Is there a gap in a qutrit chain with the moves 01 ↔ 10, 11 ↔ 20 and 12 ↔ 21?

Each site of an infinite chain has the states |0⟩, |1⟩, |2⟩, and H = Σhᵢ, where hᵢ acts on 2 consecutive sites as P₁ + P₂ + P₃ + P₄, with orthogonal projectors on
P₁: 3|01⟩ − |10⟩
P₂: 2|11⟩ − 3|20⟩
P₃: |12⟩ − 3|21⟩
P₄: the span of |02⟩, |22⟩
Bound Δ, the infimum of the positive spectrum over all finite defects and domain walls between zero-energy states.

All bounds are rounded outwards (lower ones down, upper ones up). The percentage width comes from the printed bounds, as does the percentage after “at least”, which is rounded down.

The moves conserve the count N(1) + 2N(2). Up to period 3, the repeating pattern on which no term acts is 0.

Upper bounds. H maps a finite defect in such patterns only to other shapes and positions of it, and any positive level among these is at least Δ (z is the Bloch phase per step, tried at ±1). A search of hundreds of defects for low levels gave this example:
- …000 1 000… only hops, in steps of 1. On it 10H = 10 − 3z − 3z⁻¹. At z = 1 this is 2/5.

On 3 sites, h₁+h₂ splits the strings on which it acts into connected classes:
001 010 100: [[9,−3,0], [−3,10,−3], [0,−3,1]]/10, eigenvalues 0, 7/10, 13/10
002: 1
011 020 101 110 200: [[157,−60,−39,0,0], [−60,220,0,0,0], [−39,0,130,−39,0], [0,0,−39,53,−60], [0,0,0,−60,90]]/130, characteristic polynomial (x − 1)(16900x⁴ − 67600x³ + 82979x² − 30758x + 36), eigenvalues 0.00117, 0.696, 1, 1.30, …
012 021 102 (and 1 more with this spectrum): [[10,−3,−3], [−3,19,0], [−3,0,11]]/10, eigenvalues 7/10, 13/10, 2
022 (and 1 more with this spectrum): 2
111 120 201 210: [[80,−60,−60,0], [−60,103,0,−39], [−60,0,207,−39], [0,−39,−39,130]]/130, characteristic polynomial 16900x⁴ − 67600x³ + 86579x² − 37958x + 2304, eigenvalues 0.0718, 0.876, 1.12, 1.93
112 121 202 211 220: [[53,−39,−60,0,0], [−39,130,0,−39,0], [−60,0,220,0,0], [0,−39,0,157,−60], [0,0,0,−60,220]]/130, characteristic polynomial (x − 2)(16900x⁴ − 67600x³ + 88179x² − 41158x + 4408), eigenvalues 0.150, 0.756, 1.24, 1.85, …

A short certificate, checked exactly, is M = 0.07{h₁,h₂} + 0.93{h₂,h₃} + {h₁,h₃} + ΣᵢΣ_P aᵢ(P) Pᵢ ≥ 0, where h = ΣP:
projector | a₁, a₂, a₃ | 1 − Σa
P₁ | 0.01, 0.45, 0.22 | 0.32
P₂ | 0.5, 0.51, −0.33 | 0.32
P₃ | 0.05, 0.6, 0.03 | 0.32
P₄ | 0.02, 0.2, 0.46 | 0.32
The anticommutators have total weight 1 at each distance up to 2, as in H², and farther terms commute and have products ≥ 0. So the translates of M add up to at most H² − 0.32H, and Δ ≥ 0.32.

Lower bounds. Let εₘ be the least nonzero level of m consecutive terms with open ends. Terms more than 1 apart commute, so their products are ≥ 0, and ‖h‖ ≤ 1. Squaring the block and adding its translates, as Knabe did, then gives Δ ≥ (mεₘ − 1)/(m − 1), which no length below makes positive. More flexibly, a semidefinite program makes Σᵢⱼhᵢhⱼ/(m − |i − j|) − γΣhᵢ/m + Y⊗1 − 1⊗Y ≥ 0 on the block, where Y acts on the excited states of m − 1 terms, within each class of strings that they connect. Over all translates Y cancels and only distant products are missing, so H² ≥ γH and Δ ≥ γ.
m | largest matrix | εₘ ≥ | in the class of | unknowns in Y | γ | seconds
2 | 5 | 0.00117 | 011 | 5 | fails (≈ −0.87) | 0.02
3 | 12 | 0.00118 | 0011 | 58 | 0.399999 | 0.06
4 | 30 | 0.00118 | 00011 | – | not run | 0.02
5 | 76 | 0.00118 | 000011 | – | not run | 0.04
6 | 196 | 0.00118 | 0000011 | – | not run | 0.2

What mattered at m = 3. Each version of that inequality is limited by a worst block state (uncertified), whose products at distance 0, 1, … add up to about the best γ, in units of its energy. With Y = 0 it has 49, 50, 1% of its energy on successive terms, whereas Y forces equal shares.
version | % of its energy in the leading parts of h | products by distance | γ
Y = 0 | P₂: 49, P₄: 34, P₁: 17 | 1.000, −1.500, 0.009 | none
no products beyond distance 1 | P₁: 61, P₂: 18, P₄: 16, P₃: 5 | 1.000, −0.681 | 0.319
full | P₁: 100 | 1.000, −0.600, ≈0 | 0.399999

So 0.399999 ≤ Δ ≤ 2/5, a width of under 0.001% of the upper bound. The level ε₆ ≤ 0.00119, with 49, 50, 1, ≈0, ≈0, ≈0% of its energy on successive terms, lies at least 99% below Δ: the ends put it inside the bulk gap.